Weighted cluster bounds for the t–J model on the Bernal stack of honeycomb lattices at n = 1/2

Spin-½ electrons move on an infinite three-dimensional lattice with sites A, B, C and D in each cell, and the operators c are projected so that no site is doubly occupied. Each cell's bonds, with the far end's cell offset in brackets, are of two types:
  α (in the layers): A–B, C–D, B–A(1,0,0), D–C(1,0,0), B–A(0,1,0), D–C(0,1,0)
  β (between layers): B–C, C–B(0,0,1)
Coordination numbers are 3 for A and D, and 5 for B and C.

  H = Σ_bonds [−t T_ij + J(S_i·S_j − (1/4) n_i n_j)],

with T_ij = Σ_σ (c†_iσ c_jσ + h.c.), n_i = n_i↑ + n_i↓ and S_i the spin at i. Here t = 1 and J = 0.2. There are n = 1/2 electrons per site, or 2 per cell, and e is the ground-state energy per site. How well do clusters of 2 to 10 sites bound e from below?

Bounds are rounded outwards (lower ones down, upper ones up). Unless stated otherwise, gaps and percentages come from the printed numbers.

Single bonds. First write H as a sum of two-site operators h.
  α, 6 per cell (1 = A, 2 = B): h = −T_12 + 0.2 S_1·S_2 − 0.05 n_1 n_2. With N = 0 to 2 electrons the lowest levels are 0, −1 and −0.2.
  β, 2 per cell (1 = B, 2 = C): the same h as α.
The minima add, so e ≥ [6 × (−1) + 2 × (−1)]/4 = −2.0000.

Upper bounds come from trial states. Uncorrelated sites, filled at random, have energy −0.025. A Fermi sea with one fixed spin direction on each site (a net spin of 0.25 per site) gives e ≤ −0.8742. Separate rods holding 3/4 of the bonds, in matrix-product states of bond dimension 50, give e ≤ −0.7645. A gap is the distance from a lower bound to −0.8742, relative to the energy −0.025 + 0.8742 = 0.8492 gained over the uncorrelated sites.

Anderson's clusters. Averaging a ground state over the lattice's symmetries keeps its energy and gives equivalent terms equal means. The equivalent sites are A ~ D and B ~ C. So if a cluster operator h has the same total coefficient, for each type of term, as one cell of H − μ Σ n_i, then 4e − 2μ = ⟨h⟩, which is at least the lowest level λ of h over all sectors of particle number and Sᶻ. Each bound has its own best μ, and a cluster's means refer to a mixture of the lowest states of h with the right density. The table gives the lower bound on e when each total is shared equally, and when the shares are optimized. Sites are named by position, so B100 is site B of cell (1,0,0).
row | sites | shape | bonds | largest sector | equal weights | optimized | gap | seconds
(a) | A000 B000 C000 | path | 1α 1β | 6 | −1.6128 | −1.6125 | 87% | <0.1
(b) | B000 C000 D000 A010 | path | 2α 1β | 12 | −1.6125 | −1.6125 | 87% | <0.1
(c) | B000 C000 D000 C010 | path | 2α 1β | 12 | −1.5039 | −1.4651 | 70% | <0.1
(d) | A000 B000 C000 A010 A100 | star | 3α 1β | 30 | −1.2326 | −1.2294 | 42% | 0.1
(e) | B000 C000 D000 C010 C100 | tree | 3α 1β | 30 | −1.3705 | −1.3385 | 55% | 0.1
(f) | B000 C000 D000 A010 B010 C010 | 6-ring | 4α 2β | 90 | −1.3398 | −1.3398 | 55% | <0.1
(g) | C000 A001 B001 C001 A011 A101 | star | 3α 2β | 90 | −1.1693 | −1.1570 | 33% | 0.1
(h) | B000 C000 D000 A010 B010 C010 C100 | 6-ring, one dangling site | 5α 2β | 210 | −1.2683 | −1.2413 | 43% | 0.2
(i) | B001 C010 A011 B011 C011 A021 A111 | tree | 4α 2β | 210 | −1.2324 | −1.1245 | 29% | 0.4
(j) | B000 C000 D000 A010 B010 A100 B100 A110 | 6-ring, two dangling sites | 7α 1β | 560 | −1.3102 | −1.2385 | 43% | 0.6
(k) | B011 C100 A101 B101 C101 A111 B111 A201 | tree | 5α 2β | 560 | −1.2059 | −1.1100 | 28% | 0.7
(l) | B000 C000 D000 A010 B010 C010 A100 B100 A110 | two 6-rings | 8α 2β | 1680 | −1.2255 | −1.2023 | 39% | 1
(m) | B001 C010 A011 B011 C011 A021 B101 A111 B111 | tree | 6α 2β | 1680 | −1.2434 | −1.1060 | 27% | 3
(n) | B000 C000 D000 A010 B010 C010 A100 B100 C100 A110 | four 6-rings | 9α 3β | 4200 | −1.1860 | −1.1855 | 37% | 5
(o) | B011 B021 B101 C110 A111 B111 C111 A121 B121 A211 | tree | 7α 2β | 4200 | −1.2137 | −1.1008 | 27% | 4
With equal weights (f), (h), (i), (j), (k), (l), (m), (n) and (o) each lose to some smaller cluster. Optimized, (g) with 6 sites beats every equal-weight row. At equal size, optimized (g) beats (f), (i) beats (h), (k) beats (j), (m) beats (l) and (o) beats (n) despite having fewer bonds.

Number the sites as listed, from 1. Row (a) has bonds α 12, β 23. Its optimized weights, at μ = −0.39, round to
  h = −6 T_12 − 2 T_23 + 1.2 S_1·S_2 + 0.4 S_2·S_3 − 0.3 n_1 n_2 − 0.1 n_2 n_3 + 0.78 n_1 + 0.6 n_2 + 0.18 n_3.
With 0, 1, 2, … electrons the lowest levels are about 0.00, −5.668, −5.672, 0.23. The proved minimum gives e ≥ [−5.6720 − 0.39 × 2]/4 = −1.6130. A separate certificate, not shown, has less rounded coefficients, and its own minimum over all particle numbers gives −1.6125.

Row (d) has bonds α 12 24 25, β 23. Its optimized weights, at μ = 0.58, round to
  h = −6(T_12 + T_24 + T_25)/3 − 2 T_23 + 1.2(S_1·S_2 + S_2·S_4 + S_2·S_5)/3 + 0.4 S_2·S_3 − 0.3(n_1 n_2 + n_2 n_4 + n_2 n_5)/3 − 0.1 n_2 n_3 − 1.16(n_1 + n_4 + n_5)/3 − 0.75 n_2 − 0.41 n_3.
The levels are about 0.00, −4.58, −6.077, −6.078, −6.077, −3.32. The proved minimum gives e ≥ [−6.0780 + 0.58 × 2]/4 = −1.2295. A separate certificate with less rounded coefficients gives −1.2294.

Row (g) has bonds α 23 35 36, β 13 34. Its optimized weights, at μ = 0.57, round to
  h = −6(T_23 + T_35 + T_36)/3 − 2(T_13 + T_34)/2 + 1.2(S_2·S_3 + S_3·S_5 + S_3·S_6)/3 + 0.4(S_1·S_3 + S_3·S_4)/2 − 0.3(n_2 n_3 + n_3 n_5 + n_3 n_6)/3 − 0.1(n_1 n_3 + n_3 n_4)/2 − 1.14(n_2 + n_5 + n_6)/3 − 0.18(n_1 + n_4)/2 − 0.96 n_3.
The levels are about 0.00, −4.40, −5.766, −5.768, −5.769, −5.70, −3.26. The proved minimum gives e ≥ [−5.7694 + 0.57 × 2]/4 ≥ −1.1574. A separate certificate with less rounded coefficients gives −1.1570.

Row (k) has bonds α 16 34 46 48 67, β 24 45. In its certificate, at μ = 0.05, h is the sum over rows of the coefficient times the average of the operators.
operators | equal share | mean at equal shares (uncertified) | optimized coefficient, rounded
T_ij on α bonds, total −6:
  T_16, T_67 | 2/5 | 0.68 | −1.28
  T_34, T_48 | 2/5 | 0.61 | −2.53
  T_46 | 1/5 | 0.30 | −2.19
S_i·S_j on α bonds, total 1.2:
  S_1·S_6, S_6·S_7 | 2/5 | −0.19 | 0.32
  S_3·S_4, S_4·S_8 | 2/5 | −0.10 | −0.18
  S_4·S_6 | 1/5 | −0.01 | 1.06
n_i n_j on α bonds, total −0.3:
  n_1 n_6, n_6 n_7 | 2/5 | 0.29 | −0.87
  n_3 n_4, n_4 n_8 | 2/5 | 0.16 | 0.88
  n_4 n_6 | 1/5 | 0.27 | −0.31
n_i on A and D, total −0.1:
  n_3, n_8 | 2/3 | 0.43 | −0.94
  n_6 | 1/3 | 0.55 | 0.84
n_i on B and C, total −0.1:
  n_1, n_7 | 2/5 | 0.73 | 0.47
  n_2, n_5 | 2/5 | 0.34 | −0.29
  n_4 | 1/5 | 0.52 | −0.28
The terms that leave no choice add −2(T_24 + T_45)/2 + 0.4(S_2·S_4 + S_4·S_5)/2 − 0.1(n_2 n_4 + n_4 n_5)/2.
The levels are about 0.00, −3.29, −4.32, −4.534, −4.540, −4.542, −4.545, −4.02, −1.48. The proved minimum gives e ≥ [−4.5450 + 0.05 × 2]/4 ≥ −1.1113. A separate certificate with less rounded coefficients gives −1.1100. Equal weights let ⟨n_1⟩ exceed ⟨n_2⟩ by 0.39, and the optimum brings both to about 0.51.

Reweighting (k) gains 0.0959, or 29% of its gap at equal weights. By the unrounded bounds of separate runs, reweighting only T_ij gives 54% of that gain, only n_i gives 38%, only S_i·S_j gives 32% and only n_i n_j gives 17%. Reweighting all but T_ij gives 88%, all but n_i gives 90%, all but S_i·S_j gives 94% and all but n_i n_j gives 99%.

The gap 0.2358 of (k) splits among the terms of H by the difference of their uncertified means:
term | coefficient per site | mean in the bound | in the best trial state | part of the gap
T_ij on α bonds | −1.5 | 0.5570 | 0.4800 | 0.116
T_ij on β bonds | −0.5 | 0.4559 | 0.3083 | 0.074
S_i·S_j on α bonds | 0.3 | −0.0626 | 0.0481 | 0.033
n_i n_j on α bonds | −0.075 | 0.1880 | 0.1924 | −0.0003
S_i·S_j on β bonds | 0.1 | −0.0780 | 0.0566 | 0.013
n_i n_j on β bonds | −0.025 | 0.2284 | 0.2262 | 0.00006

Result: −1.1008 ≤ e ≤ −0.8742, a gap of 27%. The lower bound comes from row (o), by a separate certificate that is not shown.